Moment hierarchy for the spin-1/2 anisotropic XY model on the frustrated bilayer J₁–J₂ square lattice, J = (1, 1, 1, 1, 1), η = 0.5

Spins 1/2 with Pauli matrices X, Y, Z sit on the infinite frustrated bilayer J₁–J₂ square lattice. Its 2D cell has two sites (A1, A2), and A1(1,0) is A1 shifted by (1,0) cells. Each cell's 17 bonds form five symmetry classes:
class 1, J₁ = 1: A1–A1(1,0), A1–A1(0,1), A2–A2(1,0), A2–A2(0,1) (in a layer, making separate nets)
class 2, J₂ = 1: A1–A1(1,1), A1–A1(1,−1), A2–A2(1,1), A2–A2(1,−1) (in a layer, making separate nets)
class 3, J₃ = 1: A1–A2 (rungs, making dimers)
class 4, J₄ = 1: A1–A2(1,0), A1–A2(−1,0), A1–A2(0,1), A1–A2(0,−1) (diagonals between the layers, making separate nets)
class 5, J₅ = 1: A1–A2(1,1), A1–A2(1,−1), A1–A2(−1,1), A1–A2(−1,−1) (diagonals between the layers, making separate nets)
H = Σ J (XᵢXⱼ + η YᵢYⱼ) counts each bond once, with η = 0.5. Bound the ground-state energy per site, e.

Bounds and proved ranges are rounded outwards (lower ends down, upper ends up). Gaps and percentages come from the printed numbers.

Let x₁, x₂, x₃, x₄, x₅ be the means of ⟨XX⟩ over each class and y₁, y₂, y₃, y₄, y₅ those of ⟨YY⟩ over each class. Then e = 2x₁ + 2x₂ + 0.5 x₃ + 2x₄ + 2x₅ + y₁ + y₂ + 0.25 y₃ + y₄ + y₅. One bond splits into blocks with ZZ = −1 and 1, with levels −1.5, 1.5, −0.5, 0.5. Term by term, e ≥ −(17/2) × 1.5 = −12.7500.

Any state bounds e from above. These repeat a unit along the given cell vectors, perhaps with commuting or disjoint gates on top, so that interval arithmetic can evaluate them on the infinite lattice.
optimized unit | repeated by | e ≤
four unentangled spins | (1,0) (0,2) | −3.5 + 10⁻⁶
four spins with 34 commuting gates exp(−iθSᶻSᶻ), one a bond, in local axes | (1,0) (0,2) | −3.5635
one 16-site cluster | (2,2) (2,−2) | −3.5372
one 16-site cluster joined by four 4-site gates | (3,−2) (1,2) | −3.5477

The matrix ⟨P†Q⟩ over any list of operators is positive semidefinite in every state. A ground state averaged over symmetries keeps its energy, so entries can be equated under translations and 16 point operations, and many vanish or coincide by spin symmetries and time reversal. Optimizing over the remaining entries, or moments, is a semidefinite program, whose dual certificate is verified in interval arithmetic. The list is centred on A1, with 1 included, and reach is the sum of an operator's sites' distances from the centre, in bonds. For example, with A1, A1(1,0), A1(1,1), A2 as sites 0 to 3, the matrix's real part includes
P \ Q | X₀ | X₁ | X₂ | iZ₀Y₂ | iZ₀Y₃
X₀ | 1 | x₁ | x₂ | y₂ | y₃
X₁ | x₁ | 1 | x₁ | 0 | 0
X₂ | x₂ | x₁ | 1 | −⟨Z₀Z₂⟩ | 0
iZ₀Y₂ | y₂ | 0 | −⟨Z₀Z₂⟩ | 1 | y₅
iZ₀Y₃ | y₃ | 0 | 0 | y₅ | 1

rung | operators added (how many) | moments | e ≥ | relative gap to −3.5635 | seconds
1 | X, Y, Z to reach 1 (54); H's own bond strings to reach 1 (34) | 33 | −3.7385 | 4.9% | <0.1
2 | X, Y, Z to reach 5 (726); H's own bond strings to reach 2 (178) | 837 | −3.7385 | 4.9% | 4
3 | other Pauli strings on bonds to reach 1 (119) | 1095 | −3.5739 | 0.29% | 4
4 | other Pauli strings on bonds to reach 2 (623) | 2322 | −3.5739 | 0.29% | 14
Here and below, a list inherits the bound of any list that it contains, where that is higher than its own solve gave.

Starting from rung 3's −3.5739, each group of operators is either dropped or extended by one shell, and the extensions' gains were used to choose rung 4:
operators | e ≥ if dropped | next reach (how many) | moments | e ≥ if extended
X, Y, Z | −3.6247 | not run | – | –
H's own bond strings | −3.5739 | 3 (434) | 2531 | −3.5739
other Pauli strings on bonds | −3.7385 | 2 (623) | 2322 | −3.5739
Dropping other Pauli strings on bonds costs most, 0.1646 or 1583% of that rung's gap.

Rung 3 raises the −12.7500 found by hand to −3.5739, with a separate certificate that isn't printed. So −3.5739 ≤ e ≤ −3.5635, which is 0.0635 to 0.0739 below the unentangled state's −3.5. Minimizing and maximizing a mean under rung 3 and e ≤ −3.5635 bounds it too.
symmetry-averaged mean | rung 4, uncertified | best trial state | proved range
x₁ | −0.001 | −0.0002 | −0.007 to 0.005
x₂ | −0.980 | −0.985 | −0.993 to −0.959
x₃ | 0.978 | 0.985 | not run
x₄ | −0.001 | −0.0002 | not run
x₅ | −0.980 | −0.985 | not run
y₁ | −0.026 | −0.023 | not run
y₂ | −0.043 | −0.033 | not run
y₃ | −0.006 | −0.010 | not run
y₄ | −0.026 | −0.023 | not run
y₅ | −0.043 | −0.033 | −0.079 to −0.009
XX on A1–A1(2,0) (2 steps) | 0.978 | not run | 0.955 to 0.992
XX on A1–A1(2,1) (2 steps) | 0.001 | not run | −0.005 to 0.010
XX on A1–A1(3,0) (3 steps) | −0.001 | not run | −0.025 to 0.010
XX on A1–A1(3,1) (3 steps) | −0.977 | not run | not run
XX on A1–A1(4,0) (4 steps) | 0.977 | not run | not run

At other values of η, rung 3 and a state with commuting gates, its repeating unit and angles chosen afresh for each row, give these bounds, beside some of the rung's uncertified means:
η | e ≥ | e ≤ | relative gap | y₁ | y₂ | y₃ | y₄ | y₅ | XX on A1–A1(2,0)
−0.1 | −3.5039 | −3.5035 | 0.011% | 0.01 | 0.01 | 0.01 | 0.01 | 0.01 | 1.00
0.1 | −3.5034 | −3.5030 | 0.011% | −0.01 | −0.01 | −0.01 | −0.01 | −0.01 | 1.00
0.3 | −3.5282 | −3.5250 | 0.091% | −0.02 | −0.03 | −0.01 | −0.02 | −0.03 | 0.99
0.7 | −3.6409 | −3.6148 | 0.72% | −0.03 | −0.07 | 0.01 | −0.03 | −0.07 | 0.95
0.9 | −3.7405 | −3.6767 | 1.7% | −0.04 | −0.14 | 0.09 | −0.04 | −0.14 | 0.88
1.3 | −4.7713 | −4.7257 | 0.96% | −0.003 | −0.95 | 0.94 | −0.003 | −0.95 | 0.05